Bose–Hubbard model on the square tube at fixed chemical potential: moment bootstrap

Each site of the infinite square tube (four legs, joined by a ring of rungs at every step) holds any number of bosons, n = b†b. A site has 2 leg bonds and 2 rung bonds.
H = −Σ_leg (b_i†b_j + h.c.) − Σ_rung (b_i†b_j + h.c.) + 15 Σ n_i(n_i − 1) − 12 Σ n_i.
Bound e, the lowest energy per site over all particle numbers.

Bounds and proved ranges are rounded outwards (lower ends down, upper ends up). Gaps come from the rounded bounds.

For a first lower bound, dropping (b_i − b_j)†(b_i − b_j) ≥ 0 from every bond leaves 15n(n − 1) − 16n on each site. For n = 0, 1, 2, … this convex function starts 0, −16, −2, 42, so e ≥ −16.

Trial states give the upper bounds −12 from mean-field theory, which has n = 1; −12.1347 from a product of clusters of 4 sites; −12.0857, −12.1915, −12.2581 and −12.2711 from matrix-product states of bond dimension 2, 4, 8 and 12.

The bootstrap works with the moments of a large periodic lattice's ground state, which stays a ground state when averaged over the space group, complex conjugation and the global phase. Let 1 be a neighbour of site 0 across a leg bond and 2 be a neighbour across a rung bond, and average over the choices. Then
e = −12⟨n⟩ + 15⟨b†²b²⟩ − 2⟨b₀†b₁⟩ − 2⟨b₀†b₂⟩.
Minimizing this under constraints that the ground state obeys gives a lower bound. For any operators O, the matrix ⟨O†O′⟩ is positive (positivity), and ⟨[H, O]⟩ = 0 (stationarity). As no O can lower the energy, the matrix G(O, O′) = ½⟨O†[H, O′] + O′†[H, O]⟩ is positive too (stability). For example,
G(b, b) = 12⟨n⟩ − 30⟨b†²b²⟩ + 2⟨b₀†b₁⟩ + 2⟨b₀†b₂⟩
G(b†, b†) = −12 + 48⟨n⟩ + 30⟨b†²b²⟩ − 2⟨b₀†b₁⟩ − 2⟨b₀†b₂⟩
G(n, n) = 2⟨b₀†b₁⟩ + 2⟨b₀†b₂⟩
G(b², b²) = −6⟨b†²b²⟩ − 60⟨b†³b³⟩ + 4⟨b₀†²b₀b₁⟩ + 4⟨b₀†²b₀b₂⟩
G(b†b², b†b²) = −18⟨b†²b²⟩ − 78⟨b†³b³⟩ − 30⟨b†⁴b⁴⟩ + 4⟨b₀†²b₀b₁⟩ + 4⟨b₀†²b₀b₂⟩ + 2⟨b₀†³b₀²b₁⟩ + 2⟨b₀†³b₀²b₂⟩
G(b†², b†²) = 12 + 384⟨n⟩ + 366⟨b†²b²⟩ + 60⟨b†³b³⟩ − 8⟨b₀†b₁⟩ − 8⟨b₀†b₂⟩ − 4⟨b₀†²b₀b₁⟩ − 4⟨b₀†²b₀b₂⟩
G(b, b†b²) = −18⟨b†²b²⟩ − 30⟨b†³b³⟩ + 2⟨b₀†²b₀b₁⟩ + 2⟨b₀†²b₀b₂⟩

The first rung is positivity for the operators 1, b₀², b₀³, and b, b† and n on site 0 and its 4 neighbours. Later rungs add stationarity and stability, which grow with the moments in use, and these groups of operators with their adjoints (not counting any that the first rung has):
hops (8 operators): b_i†b_j, n_j on bonds at site 0
far (46 operators): b within four steps
two-step (26 operators): b_i†b_k for two-step paths that contain site 0
cubics (42 operators): b_i, n_i b_i, n_i b_j, b_i†b_j² on the hops' bonds
pairs (17 operators): b_i², b_i b_j there
quartics (25 operators): b_i†²b_i², b_i†²b_i b_j, n_i n_j there
integers: ⟨O†(n₀ − m)(n₀ − m − 1)O′⟩ is positive, for m = 0…3 and O of degree 2 or less
Each dual certificate is checked in interval arithmetic. Its residual is controlled by a priori bounds ⟨b†ᵏbᵏ⟩ ≤ 1.6, 0.82, 0.19, 0.078, … for k = 1, 2, …, which follow from G(bᵏ, bᵏ) ≥ 0.

Each row keeps the earlier constraints. Where there was a choice, the first column shows the gap that each candidate would leave, and the best was taken. Gaps to −12.2711 are relative to the size of the best trial state's hopping energy, which is 0.553.
gap if added | added | moments | largest matrix | e ≥ | gap | seconds (other candidates excluded)
– | first rung | 13 | 6 | −16.0167 | 677% | 0.02
– | stationarity and stability | 21 | 6 | −16.0167 | 677% | 0.02
hops 88%, far 677%, two-step 380%, cubics 66%, pairs 677%, quartics 575%, integers 674% | cubics | 97 | 26 | −12.6385 | 66% | 0.04
hops 32%, far 54%, two-step 48%, pairs 62%, quartics 32%, integers 26% | integers | 136 | 26 | −12.4140 | 26% | 0.09
hops 24%, far 6.3%, two-step 26%, pairs 26%, quartics 26% | far | 247 | 49 | −12.3061 | 6.3% | 0.3
hops 6.1%, two-step 6.3%, pairs 6.2%, quartics 6.1% | quartics | 299 | 49 | −12.3047 | 6.1% | 0.3
hops 4.2%, two-step 5.2%, pairs 5.3% | hops | 996 | 49 | −12.2945 | 4.2% | 3
two-step 2.7%, pairs 4.2% | two-step | 1092 | 65 | −12.2863 | 2.7% | 4
– | pairs | 1092 | 65 | −12.2863 | 2.7% | 4
The last rung has 134 stationarity equations. Its gap is 51% without stability, 10% without cubics, 9.1% without far, 6.1%* without quartics, 5.0% without hops, 4.2% without two-step, 2.8% without stationarity, 2.8% without integers and still 2.7% without pairs. An asterisk means that the solver stalled short of the optimum, and the entry is the best that was certified with those constraints or some of them.

Some optimal moments of the first and last rungs follow. They are uncertified, and quantities at an optimum use their unrounded values. Extremizing a moment on the last rung, with the energy held below the best trial state's, proves a range for it. A dash marks a first-rung moment that isn't in e.
moment | first rung | last rung | proved range
⟨n⟩ | 1.0333 | 1.0000 | 0.9943 to 1.0027
⟨b†²b²⟩ | 0.0344 | 0.0227 | 0.0173 to 0.0271
⟨b₀†b₁⟩ | 1.033 | 0.155 | 0.128 to 0.178
⟨b₀†b₂⟩ | 1.033 | 0.158 | 0.130 to 0.181
⟨n₀n₁⟩ | – | 0.995 | 0.982 to 1.002
⟨b†³b³⟩ | – | 0.00011 | 0.0000009 to 0.00042
At the last optimum, G(b, b†b²)² ≤ G(b, b) G(b†b², b†b²) reads 0.0881² ≤ 11.9 × 0.234. The bounds leave open whether the density is exactly 1. Maximizing e under the same constraints, with no trial state, gives e ≤ −12.0679. In all, −12.2863 ≤ e ≤ −12.2711. Fitted to the last rung's moments, the operator A ≈ b₀ + 25.9n₀b₀ − 1.93 Σ_leg b_j − 1.88 Σ_rung b_j + 0.18n₀ Σ_leg b_j + 0.13n₀ Σ_rung b_j − 1.42 Σ_leg n_j b_j − 1.25 Σ_rung n_j b_j has ⟨A†A⟩ = 0.012 before rounding, against 1.0 for its first term alone, so its square is a nearly tight constraint.

With stationarity, stability, cubics, integers and far added, at other chemical potentials:
coefficient of Σ n | e ≥ | trial state's e | ⟨n⟩
3 | −0.172 | −0.105 | 0.10 to 0.33
−9/2 | −4.863 | −4.771 | 0.81 to 1.01
−39/2 | −19.850 | −19.770 | 0.997 to 1.075
−27 | −29.33 | −28.41 | 1.16 to 1.69